An acceptor in a spherical valence band without spin–orbit coupling under uniaxial strain

The Luttinger parameters are γ₁ = 1 and γ₂ = γ₃ = −0.2. With spin-1 matrices J, in effective atomic units, H = 0.1p² + 0.6(p·J)² − 0.25J_z² − 1/r. Enclose E, the lowest level with F_z = L_z + J_z = 2 and odd parity, in the 3D continuum.

Bounds are rounded outwards (lower ones down, upper ones up). Gaps and percentages come from the printed numbers.

The bands' inverse masses are 1.4 and 0.2. At p = 0 the states J_z = 1, 0, −1 have energies −0.25, 0 and −0.25, so the lowest edge is E₀ = −0.25. The kinetic energy is ½p·Gp for a 9×9 matrix G, whose symmetric choice has eigenvalues −1, 0.8 (×5) and 2 (×3). The momenta commute, so 0.6iε_abc J_c can be added to G_ab for free, which makes them 0.2 (×6) and 2.6 (×3).

The kinetic energy is at least 0.1p², and the sector's lowest Coulomb level has n = 2, so E ≥ −1/(2·0.2·2²) − 0.25 ≥ −0.8750. From above, the trial function r e^(−λr) with nℓ, m, spin = 2p, 1, 1 has ⟨H⟩ = 0.46λ² − 0.5λ − 0.25, and λ = 0.54 gives E ≤ −0.3858.

To prove E ≥ ε, show that H − ε has no negative eigenvalue. For a share t of the kinetic energy, write H − ε = [t(p² + λ²)/2 − 1/r] + W. The bracket is diagonal in the Sturmians, which are Coulomb functions with the common exponent λ and ⟨1/r⟩ = 1. Its entries are tλn − 1, with n = radial nodes + ℓ + 1, so only the first few are negative. W is a sum of squares ‖Xψ‖². Projecting each Xψ on a few Sturmians can only lower it, and leaves a finite matrix (Bazley–Fox).

Take t = 0.19, λ = 1.95 and ε = −0.6113, so that W = ½p·(G − 0.19)p + diag(0.0000625, 0.2500625, 0.0000625). Drop the last term, which is positive. Let c₁ to c₆ be ψ's coefficients on (nℓ, m, spin) = (2p, 1, 1), (3p, 1, 1), (4p, 1, 1), (4f, 3, −1), (4f, 2, 0), (4f, 1, 1). The bracket is nonnegative on all others, and on these it gives
  −0.259c₁² + 0.1115c₂² + 0.482c₃² + 0.482c₄² + 0.482c₅² + 0.482c₆².
Projected on n ≤ 3, the term in p·(G − t)p adds
  1.187(c₁ + 0.002737c₂ − 0.3145c₃ − (135/137)c₄ + (45√3/137)c₅ − (9√15/137)c₆)²
  + 0.009741(c₂ + (√10/5)c₃ + (24/73)c₄ − (8√3/73)c₅ + 0.08489c₆)²
  + 0.004875(c₃)²
  + 0.6157(c₄ + 1.082c₅ − 1.220c₆)²
  + 0.07897(c₅ − 0.7805c₆)²
  + 0.02625(c₆)².
The sum has the diagonal 0.928, 0.121, 0.608, 2.25, 1.67, 1.55. Eliminating c₆ down to c₁ gives the pivots 1.55, 0.960, 2.02, 0.518, 0.121, 0.015. With no negative pivots, E ≥ −0.6113.

Now every square is projected on n ≤ N + 1 and ℓ ≤ max ℓ + 1. The upper bound is Rayleigh–Ritz's on n ≤ N, with its own λ, and both are checked in interval arithmetic.
N | max ℓ | functions | λ | t | lower | upper | gap/binding | seconds, given λ
2 | 1 | 1 | 1.9 | 0.194 | −0.603 | −0.38 | 0.70 | 0.05
3 | 2 | 2 | 1.8 | 0.198 | −0.586 | −0.38 | 0.65 | 0.05
4 | 3 | 6 | 1.8 | 0.197 | −0.5697 | −0.5599 | 0.031 | 0.04
6 | 5 | 17 | 1.8 | 0.196 | −0.56782 | −0.56668 | 0.0036 | 0.05
8 | 6 | 31 | 1.8 | 0.196 | −0.56754 | −0.56728 | 8.2e-4 | 0.05
11 | 7 | 64 | 1.8 | 0.195 | −0.567446 | −0.567387 | 1.9e-4 | 0.06
15 | 8 | 104 | 1.8 | 0.195 | −0.5674180 | −0.5674068 | 3.5e-5 | 0.09
21 | 9 | 200 | 1.8 | 0.195 | −0.5674109 | −0.56740871 | 6.9e-6 | 0.2
29 | 11 | 358 | 1.8 | 0.19 | −0.56740935 | −0.56740884 | 1.6e-6 | 0.3
41 | 14 | 634 | 1.8 | 0.19 | −0.567408960 | −0.567408865 | 3.0e-7 | 1
The binding energy obeys 0.317408865 ≤ E₀ − E ≤ 0.317408960, and relative gaps use its lower end. The earlier lower bounds fall short of the best upper one by 96.9% (heaviest mass) and 14% (the worked projection).

Keeping only the lowest angular momenta, at N = 15 and the same λ, with t searched afresh:
max ℓ | its weight in ψ at N = 41 (uncertified) | lower | upper
1 | 0.5925 | −0.601 | −0.38
3 | 0.4045 | −0.56771 | −0.5657
5 | 0.0030 | −0.567421 | −0.567391

The best Ritz function's moments (uncertified), with the first trial's in brackets, are ⟨1/r⟩ ≈ 0.664 (0.270), ⟨r⟩ ≈ 1.98 (4.63), ⟨p²⟩ ≈ 2.93 (0.292), ⟨J_z⟩ ≈ 0.311 (1.00) and ⟨J_z²⟩ ≈ 0.941 (1.00).

Other levels, bounded the same way:
sector | level | lower | upper | level − E ≥ | ≤
F_z = 1, even | 1 | −1.23952 | −1.23938 | −0.67212 | −0.67197
F_z = 0, even | 1 | −1.06911 | −1.06894 | −0.50171 | −0.50153
F_z = 1, odd | 1 | −0.49794 | −0.49792 | 0.06946 | 0.06949

The sector's lowest level of H + gJ_z² is concave in g, and its slope is the mean ⟨J_z²⟩. So the chords between lower bounds at ±g and E ≤ −0.567408865 enclose that mean.
g | lower at g | lower at −g | mean ≥ | ≤
0.07 | −0.501798922 | −0.633555664 | 0.9372 | 0.9450
0.007 | −0.560821953 | −0.574001306 | 0.94098 | 0.94178
0.0008 | −0.566655887 | −0.568162103 | 0.94122 | 0.94155